Two-electron density-matrix bounds for triplet difluorocarbene (CF₂), (14e, 10o)

The model geometry, chosen for the triplet, is C2v, with these bond lengths in Å: each C–F 1.31. Angle: F1–C–F2 120°. H is the Coulomb Hamiltonian of 14 electrons in the 10 natural orbitals of a ³B₁ CASSCF/cc-pVDZ solution, with 5 inner orbitals (3 a₁, 2 b₂) kept full. This finite model is defined by its integrals in double precision, and its lower bounds say nothing about the continuum.

Orbitals (C2v labels; main atomic weights):
1 (a₂): nonbonding π; F 2p 100%
2 (b₁): π(C–F); F 2p 87%, C 2p 12%
3 (a₁): in-plane π(C–F); F 2p 89%, C 2p 9%
4 (b₂): nonbonding; F 2p 97%
5 (a₁): σ(C–F); F 2p 65%, C 2s 28%
6 (b₂): σ(C–F); F 2p 74%, C 2p 23%
7 (b₁): π*(C–F); C 2p 88%, F 2p 12%
8 (a₁): on C; C 2s 43%, C 2p 42%
9 (a₁): σ*(C–F); C 2p 38%, F 2p 24%, C 2s 24%
10 (b₂): σ*(C–F); C 2p 59%, F 2p 20%, non-valence 12%

The determinant Φ with occupations |2222221100⟩ and unpaired spins up lies at −236.6141 hartree. E is H's lowest triplet eigenvalue, in millihartree (mEh) from there, and −E will be called the correlation energy. How closely does each positivity condition bound E, and what does it forbid?

Energy bounds are rounded outwards (lower ones down, upper ones up). The gaps and percentages that follow come from the printed numbers, and are rounded down where marked ≥.

⟨H⟩ is linear in the one- and two-electron density matrices (the moments), so its minimum under conditions that every state obeys is a lower bound, here certified in interval arithmetic. The minimizing moments are called the optimum. With annihilators a, occupations n = a†a and their total N, ⟨B†B⟩ ≥ 0 for any linear combination B of monomials aa (D), a†a† (Q) or a†a (G). For aaa (T1) or a†aa (T2), the three-electron terms cancel in ⟨B†B + BB†⟩ ≥ 0. With S_z = S = 1, the sum rules are ⟨X(N↑ − 8)⟩ = ⟨X(N↓ − 6)⟩ = ⟨XS₊⟩ = 0 for X = 1 or a†a. They fix 28 ↑↑, 48 ↑↓ and 15 ↓↓ electron pairs, and 1, 8 and 6 hole pairs. The 1,936 distinct moments fill blocks of these sizes.
operators | A₁ | A₂ | B₁ | B₂
D, Q, ΔS_z = 0 | 30 | 20 | 22 | 28
D, Q, ΔS_z = ±1 | 10 | 10 | 11 | 14
G, ΔS_z = 0 | 60 | 40 | 44 | 56
G, ΔS_z = ±1 | 30 | 20 | 22 | 28
T1, ΔS_z = ±1/2 | 114 | 111 | 108 | 117
T1, ΔS_z = ±3/2 | 26 | 34 | 30 | 30
T2, ΔS_z = ±1/2 | 382 | 343 | 344 | 381
T2, ΔS_z = ±3/2 | 114 | 111 | 108 | 117

H couples Φ by V = 181 mEh to a function with occupations |2222111111⟩ that lies Δ = 2771 above it, so those two alone reach about Δ/2 − √(V² + Δ²/4) = −12. Full CI (1,748 ³B₁ functions) gives a state Ψ with the leading weights |2222221100⟩ 0.966, |2222111111⟩ 0.0054, |2222021120⟩ 0.0024, |2222201120⟩ 0.0023, |2222201102⟩ 0.0020, |1222212110⟩ 0.0016 and occupations 1.996, 1.996, 1.995, 1.995, 1.981, 1.973, 1.007, 1.005, 0.031, 0.022. Ψ proves E ≤ −74.9532 and is numerically exact, so a lower bound's gap to that is its own slack. Among cheaper upper bounds, CISD (160 functions) gives −71.5, CISDT (656 functions) gives −74.07 and CISDTQ (1,351 functions) gives −74.919, with excitations counted by orbital occupations.

In the ladder, Pauli caps each spin orbital at one electron. An eigenvalue is the least value of a condition's mean square over B with coefficients of norm 1, and the last column has those below −10⁻⁵ of the next two conditions, at each optimum.
conditions | E ≥ | gap | gap over −E | seconds | eigenvalues
D | −27816 | 27741.0468 | 37011% | 3.3 | Q −6.0, G −43
D+Pauli | −19789 | 19714.0468 | 26302% | 4.9 | Q −1.0, G −12
DQ | −292 | 217.0468 | 290% | 4.1 | G −0.45, T1 −0.13
DG | −94.46 | 19.5068 | 26% | 5.3 | Q −0.016, T1 −0.0099
DQG | −80.44 | 5.4868 | 7.3% | 5.5 | T1 −0.0024, T2 −0.0038
DQG+T1 | −78.50 | 3.5468 | 4.7% | 10 | T2 −0.0022
DQG+T2 | −75.1042 | 0.1510 | 0.20% | 67 | –
DQG+T1+T2 | −75.1042 | 0.1510 | 0.20% | 67 | –

D alone lets orbital 6 [σ(C–F)] hold 5.87 electrons, and Pauli closes 29% of the D gap.

The D+Pauli optimum violates Q, for example on orbital 1 [nonbonding π]. For B = a†₁↑a†₁↓, B†B = (1−n₁↑)(1−n₁↓) = 1 − n₁↑ − n₁↓ + n₁↑n₁↓ has the rounded mean 0.000 in Ψ, but −0.992 in that optimum. In all, Q closes 99% of the D+Pauli gap. Imposing this inequality alone gains next to nothing.

The DQ optimum violates G, for example on orbitals 7 [π*(C–F)] and 9 [σ*(C–F)]. For B = a†₇↓a₉↓, B†B = (1−n₇↓)n₉↓ = n₉↓ − n₇↓n₉↓ has the mean 0.012 in Ψ, but −0.046 in that optimum. In all, G closes 97% of the DQ gap. Imposing this inequality alone gains next to nothing. All of G on these 2 orbitals gains next to nothing.

The DG optimum violates Q, for example on orbitals 5 [σ(C–F)] and 9 [σ*(C–F)]. For B = a†₅↓a†₉↑, B†B = (1−n₅↓)(1−n₉↑) = 1 − n₅↓ − n₉↑ + n₅↓n₉↑ has the mean 0.005 in Ψ, but −0.004 in that optimum. In all, Q closes 72% of the DG gap. Imposing this inequality alone gives E ≥ −94.33, or 0.9% of the gain from Q. All of Q on these 2 orbitals gives E ≥ −94.29, or 1.2% of that gain.

The DQG optimum violates T1, for example on orbitals 6 [σ(C–F)], 8 [on C] and 9, 10 [σ*(C–F)]. Take B₁ = a₁₀↓a₈↓a₆↓ and B₂ = a₁₀↓a₉↓a₆↓ (braces are anticommutators).
rounded mean of | Ψ | DQG
{B₁†, B₁} = n₆↓n₈↓n₁₀↓ + (1−n₆↓)(1−n₈↓)(1−n₁₀↓) = 1 − n₆↓ − n₈↓ − n₁₀↓ + n₆↓n₈↓ + n₆↓n₁₀↓ + n₈↓n₁₀↓ | 0.0056 | 0.0021
{B₂†, B₂} = n₆↓n₉↓n₁₀↓ + (1−n₆↓)(1−n₉↓)(1−n₁₀↓) | 0.0023 | 0.0019
{B₁†, B₂} = [n₆↓n₁₀↓ − (1−n₆↓)(1−n₁₀↓)]a†₈↓a₉↓ = −(1 − n₆↓ − n₁₀↓)a†₈↓a₉↓ | −0.0030 | −0.0033
In the last column the cross term's size exceeds the Cauchy–Schwarz limit √(0.0021×0.0019) = 0.0020. For B = B₁ + B₂, ⟨B†B + BB†⟩ = 0.0021 + 0.0019 − 2×0.0033 = −0.0026, against 0.0019 in Ψ. In all, T1 closes 35% of the DQG gap. Imposing this 2×2 block alone gives E ≥ −80.39, or 2.6% of the gain from T1. All of T1 on these 4 orbitals gives E ≥ −80.39, or 2.6% of that gain.

The DQG optimum violates T2, for example on orbitals 1 [nonbonding π], 2 [π(C–F)], 6 [σ(C–F)], 7 [π*(C–F)] and 9, 10 [σ*(C–F)]. Take B₁ = a†₆↑a₂↓a₁↓, B₂ = a†₉↑a₇↓a₂↓ and B₃ = a†₁₀↑a₇↓a₁↓.
rounded mean of | Ψ | DQG
{B₁†, B₁} = n₁↓n₂↓(1−n₆↑) + (1−n₁↓)(1−n₂↓)n₆↑ = n₆↑ + n₁↓n₂↓ − n₁↓n₆↑ − n₂↓n₆↑ | 0.0109 | 0.0117
{B₂†, B₂} = n₂↓n₇↓(1−n₉↑) + (1−n₂↓)(1−n₇↓)n₉↑ | 0.0028 | 0.0022
{B₃†, B₃} = n₁↓n₇↓(1−n₁₀↑) + (1−n₁↓)(1−n₇↓)n₁₀↑ | 0.0036 | 0.0018
{B₁†, B₂} = −[n₂↓ + (1−n₂↓)]a†₁↓a†₉↑a₇↓a₆↑ = −a†₁↓a†₉↑a₇↓a₆↑ | −0.0031 | −0.0037
{B₁†, B₃} = [n₁↓ + (1−n₁↓)]a†₂↓a†₁₀↑a₇↓a₆↑ = a†₂↓a†₁₀↑a₇↓a₆↑ | −0.0030 | −0.0035
{B₂†, B₃} = −[n₇↓ + (1−n₇↓)]a†₂↓a†₁₀↑a₉↑a₁↓ = −a†₂↓a†₁₀↑a₉↑a₁↓ | −0.0008 | −0.0006
For B = B₁ + 2B₂ + 2B₃, the last column gives ⟨B†B + BB†⟩ = 0.0117 + 4×0.0022 + 4×0.0018 − 4×0.0037 − 4×0.0035 − 8×0.0006 = −0.0059, against 0.0057 in Ψ. In all, T2 closes 97% of the DQG gap. Imposing this 3×3 block alone gives E ≥ −80.41, or 0.6% of the gain from T2. All of T2 on these 6 orbitals gives E ≥ −80.35, or 1.7% of that gain.

The DQG+T1 optimum violates T2, for example on orbitals 1 [nonbonding π], 2 [π(C–F)], 6 [σ(C–F)], 7 [π*(C–F)], 8 [on C] and 9, 10 [σ*(C–F)]. Take B₁ = a†₇↑a₈↓a₇↓, B₂ = a†₆↑a₂↓a₁↓, B₃ = a†₁₀↑a₇↓a₁↓ and B₄ = a†₉↑a₇↓a₂↓, with {B₁†, B₂} = 0.
rounded mean of | Ψ | DQG+T1
{B₁†, B₁} = (1−n₇↑)n₇↓n₈↓ + n₇↑(1−n₇↓)(1−n₈↓) = n₇↑ − n₇↑n₇↓ − n₇↑n₈↓ + n₇↓n₈↓ | 0.98476 | 0.98170
{B₂†, B₂} = n₁↓n₂↓(1−n₆↑) + (1−n₁↓)(1−n₂↓)n₆↑ | 0.01089 | 0.01153
{B₃†, B₃} = n₁↓n₇↓(1−n₁₀↑) + (1−n₁↓)(1−n₇↓)n₁₀↑ | 0.00362 | 0.00269
{B₄†, B₄} = n₂↓n₇↓(1−n₉↑) + (1−n₂↓)(1−n₇↓)n₉↑ | 0.00283 | 0.00225
{B₁†, B₃} = [n₇↓ + (1−n₇↓)]a†₈↓a†₁₀↑a₇↑a₁↓ = a†₈↓a†₁₀↑a₇↑a₁↓ | −0.00066 | −0.00213
{B₁†, B₄} = [n₇↓ + (1−n₇↓)]a†₈↓a†₉↑a₇↑a₂↓ = a†₈↓a†₉↑a₇↑a₂↓ | −0.00680 | −0.01487
{B₂†, B₃} = [n₁↓ + (1−n₁↓)]a†₂↓a†₁₀↑a₇↓a₆↑ = a†₂↓a†₁₀↑a₇↓a₆↑ | −0.00296 | −0.00322
{B₂†, B₄} = −[n₂↓ + (1−n₂↓)]a†₁↓a†₉↑a₇↓a₆↑ = −a†₁↓a†₉↑a₇↓a₆↑ | −0.00309 | −0.00360
{B₃†, B₄} = −[n₇↓ + (1−n₇↓)]a†₁↓a†₉↑a₁₀↑a₂↓ = −a†₁↓a†₉↑a₁₀↑a₂↓ | −0.00078 | −0.00048
For B = B₁ + 18B₂ + 26B₃ + 35B₄, the last column gives ⟨B†B + BB†⟩ = 0.98170 + 324×0.01153 + 676×0.00269 + 1225×0.00225 − 52×0.00213 − 70×0.01487 − 936×0.00322 − 1260×0.00360 − 1820×0.00048 = −0.28307, against 1.83311 in Ψ. In all, T2 closes 96% of the DQG+T1 gap. Imposing this 4×4 block alone gains next to nothing. All of T2 on these 7 orbitals gives E ≥ −78.44, or 1.8% of the gain from T2.

The optima's moments, here and above, are uncertified. In this selection, n with no arrow counts both spins, and S is an orbital's spin.
rounded mean of | Ψ | DQG+T1+T2 | DQG+T1 | DQG | DQ
n₁ | 1.996 | 1.996 | 1.995 | 1.995 | 1.914
n₂ | 1.996 | 1.996 | 1.995 | 1.994 | 1.909
n₃ | 1.995 | 1.995 | 1.993 | 1.993 | 1.910
n₄ | 1.995 | 1.995 | 1.993 | 1.993 | 1.855
n₅ | 1.981 | 1.980 | 1.980 | 1.979 | 1.939
n₆ | 1.973 | 1.973 | 1.972 | 1.972 | 1.907
n₇ | 1.007 | 1.007 | 1.007 | 1.007 | 1.071
n₈ | 1.005 | 1.005 | 1.009 | 1.009 | 1.226
n₉ | 0.031 | 0.031 | 0.033 | 0.034 | 0.165
n₁₀ | 0.022 | 0.022 | 0.024 | 0.025 | 0.103
a†₉↑a†₉↓a₅↓a₅↑ | −0.048 | −0.049 | −0.054 | −0.061 | −0.125
a†₉↑a†₉↓a₆↓a₆↑ | −0.047 | −0.047 | −0.046 | −0.044 | −0.078
a†₁₀↑a†₁₀↓a₆↓a₆↑ | −0.045 | −0.045 | −0.048 | −0.052 | −0.135
S₇·S₈ | 0.245 | 0.245 | 0.244 | 0.243 | 0.163
S₅·S₆ | −0.005 | −0.005 | −0.004 | −0.004 | −0.006

So −75.1042 ≤ E ≤ −74.9532. CISD provably holds at least 71.5/80.44 ≥ 88.8% of the correlation energy by DQG, and 71.5/75.1042 ≥ 95.2% by DQG+T1+T2.